Local-energy lower bounds in the M = 0⁺ sector of charges −1, −1, +1 with masses 2, 1, 2 in a plane

Particles 1, 2 and 3 have charges −1, −1, +1 and masses 2, 1, 2, and move in a continuous plane, with 1/r potentials. With ħ = 1,
H = p₁²/4 + p₂²/2 + p₃²/4 − 1/r₁ − 1/r₂ + 1/r₁₂,
where r₁ and r₂ are measured from particle 3 and p₃ = −p₁ − p₂.
The M = 0⁺ sector has angular momentum 0 and even parity under reflection. Its continuum starts at E∞ = −2, the 1s energy of the pair (1, 3), whose reduced mass is 1. Bound the bottom E₁ of its spectrum from below without knowing any higher level, with gaps relative to |E∞|.

Bounds and the final range are rounded outwards (lower ends down, upper ends up). Gaps come from the printed numbers.

Barta's inequality. Take φ = exp(−S), which needn't be normalizable. Writing ψ = φf gives ⟨H⟩ = ∫ |φ|² Σᵢ|∇ᵢf|²/(2mᵢ) + ⟨Hφ/φ⟩, so E₁ is at least the infimum of the local energy Hφ/φ = V + Σᵢ(ΔᵢS − |∇ᵢS|²)/(2mᵢ). The poles of the potential V cancel if S's slope in each distance is exactly that pair's reduced mass times its attraction, divided by ½ (in a plane), here 1 × 1/0.5, (2/3) × 1/0.5 and −(2/3) × 1/0.5. That gives S₀ = 2r₁ + (4/3)r₂ − (4/3)r₁₂ and, with θᵢ the angle at particle i,
Hφ/φ = −14/3 + (4/3) cos θ₁ + (16/9) cos θ₂ − (4/3) cos θ₃.
This is least on a straight line, since a stationary triangle would need all three cosines' coefficients to share a strict sign. With particle 1, 2 or 3 in the middle it is −50/9, −58/9 or −2/9, so E₁ ≥ −58/9. Dropping the repulsion and p₃² gives −6, which is better. From above, 126 Hylleraas terms give E₁ ≤ −2.0161.

Cubic corrections. Take S = S₀ + P/(ℓ² + r₁² + r₂²) with ℓ = 1, where the cubic P leaves those slopes unchanged wherever two particles meet. Hφ/φ is concave in P, so the best P solves a convex problem. Its terms were dropped one at a time, always the one least missed on a sample of triangles. The table admits them in the reverse order, and gives the best bound so far:
term added | E₁ ≥ | gap/|E∞|
r₁₂² | −58/9 | 2.2
r₁(r₂² − r₁₂²) | −5.57 | 1.8
r₂(r₁² − r₁₂²) | −4.65 | 1.3
r₂³ | −4.53 | 1.3
r₁³ | −4.1 | 1.0
r₁₂³ | −4.02 | 1.0
[r₁r₂(r₁ + r₂ − r₁₂) + r₁₂(r₁² + r₂²)/2] | −3.6 | 0.79
r₁² | −3.59 | 0.79
r₁₂(r₁² − r₂²) | −3.51 | 0.75
r₂² | −3.5 | 0.74
With all the terms, ℓ = 0.2 gives −4.48, ℓ = 0.5 gives −3.88 and ℓ = 4 gives −4.5.

Certificates. Clearing denominators turns Hφ/φ − E into a polynomial of degree 11, and its Bernstein coefficients are checked to be nonnegative on boxes of size and shape that cover all triangles, however large. With P's coefficients rounded, which can cost a little,
P = 0.97r₁₂² − 0.74r₁(r₂² − r₁₂²) − 0.34r₂(r₁² − r₁₂²) proves E₁ ≥ −4.66;
P = 0.97r₁₂² − 0.32r₁³ − 0.48r₂³ − 0.32r₁(r₂² − r₁₂²) − 0.41r₂(r₁² − r₁₂²) proves E₁ ≥ −4.1;
P = 0.522r₁² + 1.03r₁₂² − 1.24r₁³ − 1.2r₂³ − 0.836r₁₂³ − 1.4r₁(r₂² − r₁₂²) − 1.09r₂(r₁² − r₁₂²) − 0.386r₁₂(r₁² − r₂²) + 1.42[r₁r₂(r₁ + r₂ − r₁₂) + r₁₂(r₁² + r₂²)/2] proves E₁ ≥ −3.53. On a few triangles, the local energy of S₀ compares as follows with that for the last P, whose three parts use the unrounded slopes:
r₁, r₂, r₁₂ | Hφ/φ for S₀ | S's three slopes | V | terms linear in S | quadratic term | Hφ/φ
0.3, 0.6, 0.3 | −5.6 | 2.03, 0.721, −0.502 | −1.7 | 3.6 | −3.5 | −1.6
0.3, 0.6, 0.9 | −0.2 | 2.15, 1.04, −0.00655 | −3.9 | 4.1 | −2.0 | −1.8
0.3, 1.5, 1.8 | −0.2 | 2.17, 0.317, 0.115 | −3.4 | 3.5 | −2.3 | −2.2
0.6, 0.3, 0.3 | −6.4 | 1.62, 1.20, −0.608 | −1.67 | 2.90 | −3.88 | −2.65
0.6, 3, 3 | −2.9 | 2.00, 0.0491, 0.181 | −1.67 | 1.41 | −2.06 | −2.32
0.9, 1.2, 1.5 | −2.4 | 1.44, 0.411, 0.346 | −1.28 | −0.02 | −1.52 | −2.82
1.2, 1.5, 0.3 | −5.6 | 1.79, 0.417, −0.745 | 1.83 | 0.03 | −2.87 | −1.01
1.5, 0.6, 1.2 | −4.9 | 0.649, 1.26, 0.139 | −1.5 | 1.6 | −1.7 | −1.6

What holds the cubic bound down at ℓ = 1. The dual optimum (uncertified) is a distribution over the triangles where Hφ/φ is least. Each row merges nearby triangles and shows the heaviest:
weight | r₁, r₂, r₁₂
41% | 0.68, 0.84, 1.36
22% | infinitely large, as 1.00 : 1.00 : ≈ 0 (flat)
16% | 0.280, 0.280, ≈ 0 (flat)
11% | ≈ 0, 0.802, 0.802 (flat)
5% | 0.657, ≈ 0, 0.657 (flat)
5% | infinitely large, as 1.00 : ≈ 0 : 1.00 (flat)
< 1% | all others

Higher degrees. Take S = S₀ + P/(ℓ² + r₁² + r₂²)ⁿ, with P of degree 2n + 1 and ℓ from a coarse scan:
n | coefficients | ℓ | E₁ ≥ | gap/|E∞| | seconds
1 | 10 | 1 | −3.5 | 0.74 | 0.8
2 | 40 | 1 | −2.235 | 0.11 | 4
3 | 98 | 0.7 | −2.0613 | 0.023 | 30
So −2.0613 ≤ E₁ ≤ −2.0161. The binding energy lies between 0.0161 and 0.0613.